Weighted clusters for the spin-1/2 ring-exchange model on the stacked honeycomb lattice, J = (1, 1), K = 1

Spins 1/2 sit on the infinite stacked honeycomb lattice (identical layers directly above each other). Its 3D cell has two sites (A1, A2), and A2(−1,0,0) is A2 shifted by (−1,0,0) cells. Each cell's five bonds form two symmetry classes:
class 1, J₁ = 1: A1–A2, A1–A2(−1,0,0), A1–A2(0,−1,0) (in a layer, making sheets)
class 2, J₂ = 1: A1–A1(0,0,1), A2–A2(0,0,1) (between layers, making chains)
H = Σ J Sᵢ·Sⱼ + K Σ R counts each bond once, with K = 1 and ħ = 1. Each cell has a term R on the rings A1–A1(0,0,1)–A2(−1,0,1)–A2(−1,0,0), A1–A1(0,0,1)–A2(0,−1,1)–A2(0,−1,0) and A1–A1(0,0,1)–A2(0,0,1)–A2. It is the cyclic permutation of the four spins plus its inverse. Bound the ground-state energy per site, e.

Bounds are rounded outwards (lower ones down, upper ones up), and a tiny safety margin can shift even round values. Unless stated otherwise, gaps and percentages come from the printed numbers.

Let c₁, c₂ be the means of ⟨S·S⟩ over each class and r that of ⟨R⟩ over the rings. Then e = 1.5 c₁ + c₂ + 1.5 r. One bond has S·S = −3/4, 1/4 at total spin 0, 1, with levels −0.75, 0.25. R lies between −2 and 2. Term by term, e ≥ −(5/2) × 0.75 − (3/2) × 2 = −4.8750.

Any state bounds e from above. These repeat a unit along the given cell vectors, perhaps with commuting or disjoint gates on top, so that interval arithmetic can evaluate them on the infinite lattice.
optimized unit | repeated by | e ≤
four unentangled spins | (1,0,0) (0,1,0) (0,0,2) | −0.7552
one 16-site cluster | (1,0,2) (1,0,−2) (1,−2,0) | −1.1976
one 16-site cluster joined by four 4-site gates | (1,0,2) (1,0,−2) (1,−2,0) | −1.3614

For Anderson's cluster bound, spread one cell's total couplings, 3 for c₁, 2 for c₂ and 3 for r, over the matching terms in a cluster, to make an operator W. Averaged over its symmetry copies, ⟨W⟩ = 2e in the ground state, so e ≥ λ/2 for its lowest eigenvalue λ. The weights can be tuned, and other terms added with weights that cancel over equivalent places, since neither changes that average. These are six of 37 clusters tried with tuned weights, each the best trade-off of bound and simplicity in its size range, except III, picked as a weaker contrast:
I, a class-1 bond with four of its eight neighbours: A1, A2, A1(0,0,1), A1(0,0,−1), A2(0,0,1), A2(0,0,−1)
II, a class-2 bond with six of its eight neighbours: A1, A1(0,0,1), A2, A2(−1,0,0), A2(0,−1,0), A2(0,0,1), A2(−1,0,1), A2(0,−1,1)
III, a class-1 bond with its eight neighbours: A1, A2, A1(0,0,1), A1(0,0,−1), A2(0,0,1), A2(0,0,−1), A1(1,0,0), A1(0,1,0), A2(−1,0,0), A2(0,−1,0)
IV, a square with seven of its twelve neighbours: A1, A2, A2(0,0,1), A1(0,0,1), A1(0,0,−1), A2(0,0,−1), A1(1,0,0), A1(0,1,0), A1(1,0,1), A1(0,1,1), A2(0,0,2)
V, a class-2 bond with its eight neighbours and three further sites: A1, A1(0,0,1), A2, A2(0,0,1), A2(−1,0,0), A2(0,−1,0), A2(−1,0,1), A2(0,−1,1), A1(0,0,−1), A1(0,0,2), A2(0,0,−1), A2(−1,0,−1), A2(0,−1,−1)
VI, a class-2 bond with its eight neighbours and six further sites: A1, A1(0,0,1), A1(0,0,−1), A1(0,0,2), A2, A2(−1,0,0), A2(0,−1,0), A2(0,0,1), A2(−1,0,1), A2(0,−1,1), A2(0,0,−1), A2(−1,0,−1), A2(0,−1,−1), A2(0,0,2), A2(−1,0,2), A2(0,−1,2)

The table has certified lower bounds on e, with the number of free weights in brackets. The gap is from a row's best bound to the best trial state's energy, relative to 1.7364, that state's depth below the infinite-temperature energy 0.375.
cluster | sites | bonds by class | equal weights | tuned weights | added pair terms | added four-site terms | gap | seconds
I | 6 | 3+4 | −3.3751 | −3.3751 (1) | none free | none free | 116% | <0.1
II | 8 | 6+4 | −3.0682 | −2.9132 (1) | none free | none free | 89% | 0.3
III | 10 | 7+4 | −3.2690 | −3.1978 (2) | −3.0671 (4) | −2.7911 (13) | 82% | 0.9
IV | 11 | 7+7 | −2.7647 | −2.4452 (11) | −2.3733 (31) | not run | 58% | 1
V | 13 | 9+9 | −2.3158 | −2.1488 (7) | −2.1262 (18) | not run | 44% | 2
VI | 16 | 12+12 | −2.3116 | −2.0417 (5) | −2.0153 (12) | not run | 38% | 28
On VI, tuned weights close 28% of the gap from −2.3116 and added pair terms 2.8%.

Number the sites of VI from 1 to 16. Each row's terms share its weight evenly.
for | terms | equal weight | mean in a ground state of that W | tuned weight
c₁ | 1–5, 1–6, 1–7, 2–8, 2–9, 2–10 | 1.5 | −0.134 | 3.16
c₁ | 3–11, 3–12, 3–13, 4–14, 4–15, 4–16 | 1.5 | −0.180 | −0.16
c₂ | 1–2 | 1/6 | −0.061 | 0.98
c₂ | 1–3, 2–4 | 1/3 | −0.003 | 1.14
c₂ | 5–8, 6–9, 7–10 | 0.5 | −0.116 | −0.13
c₂ | 5–11, 6–12, 7–13, 8–14, 9–15, 10–16 | 1 | −0.355 | 0.01
r | 1–2–8–5, 1–2–9–6, 1–2–10–7 | 1 | −0.709 | 1.55
r | 2–4–14–8, 2–4–15–9, 2–4–16–10, 3–1–5–11, 3–1–6–12, 3–1–7–13 | 2 | −1.509 | 1.45
Equal weights let r be −1.509 on 2–4–14–8 but −0.709 on the equivalent 1–2–8–5. Tuning gives these two terms the weights 0.24 and 0.52, and both means become −1.099 in a mixture of the tuned W's lowest states. For total Sᶻ = 0, 1, 2, 3, 4, W's lowest levels are −4.0848, −4.0768, −4.0403, −3.9949, −3.9793, and no other sector goes below the least of them. With these rounded weights, interval Cholesky factorization proves W ≥ −4.0849, so e ≥ −2.0425. The table's −2.0417 comes from a separate certificate, with the weights tuned to seven decimals.

That optimum still tells apart operators that the lattice makes equivalent. Added terms equalize the sets (a), (b) and (c) in turn, each the best of up to four tried, using three of the seven further free weights.
set | added terms | mean just before its turn | weight
(a) | S·S on 5–9, 5–10, 6–8, 6–10, 7–8, 7–9 | −0.018 | 0.46
(a) | S·S on 5–12, 5–13, 6–11, 6–13, 7–11, 7–12, 8–15, 8–16, 9–14, 9–16, 10–14, 10–15 | −0.102 | −0.46
(b) | S·S on 3–4 | 0.062 | 0.07
(b) | S·S on 11–14, 12–15, 13–16 | −0.225 | −0.07
(c) | S·S on 5–6, 5–7, 6–7, 8–9, 8–10, 9–10 | −0.033 | −0.2
(c) | S·S on 11–12, 11–13, 12–13, 14–15, 14–16, 15–16 | 0.019 | 0.2
The eight earlier weights are now 2.77, 0.23, 0.82, 1.17, −0.07, 0.08, 1.51, 1.49. With this rounding, W ≥ −4.0429, so e ≥ −2.0215, a gain of 0.021. With unrounded weights, the three steps bring 47%, 35% and 18% of the gain. The table's −2.0153 comes from a separate certificate, with all twelve free weights tuned to seven decimals.

The best lower bound is the table's entry for VI with added pair terms, whose certificate isn't printed. So −2.0153 ≤ e ≤ −1.3614, which is 0.6062 to 1.2601 below the unentangled state's −0.7552. Diagonalizing 20 sites with periods (2,−1,−2) (1,0,2) (1,−2,0) gives an uncertified −1.7626.
uncertified mean | optimum of cluster VI | best trial state | difference × coefficient in e
c₁ | −0.1546 | −0.0591 | 0.1433
c₂ | −0.1587 | −0.0902 | 0.0685
r | −1.0831 | −0.7884 | 0.4421
The last column adds up to 0.6539, which is cluster VI's gap.

Retuning cluster V, without added terms, at other values of K gives these bounds, beside its uncertified means:
K | e ≥ | c₁ | c₂ | r
0.25 | −0.9208 | −0.31 | −0.23 | −0.60
0.5 | −1.2839 | −0.19 | −0.16 | −1.11
0.75 | −1.7111 | −0.16 | −0.16 | −1.16
1.25 | −2.5913 | −0.14 | −0.16 | −1.18
1.5 | −3.0368 | −0.13 | −0.16 | −1.19
2 | −3.9324 | −0.12 | −0.16 | −1.20
Used as a trial state at another K, the original ground state has energy e + (1.5 r)(K − 1), which can't be below that row's bound. Since e ≤ −1.3614, K = 2 gives r ≥ (−3.9324 + 1.3614)/1.5 ≥ −1.714 and K = 0.25 gives r ≤ (−0.9208 + 1.3614)/(−1.125) ≤ −0.391.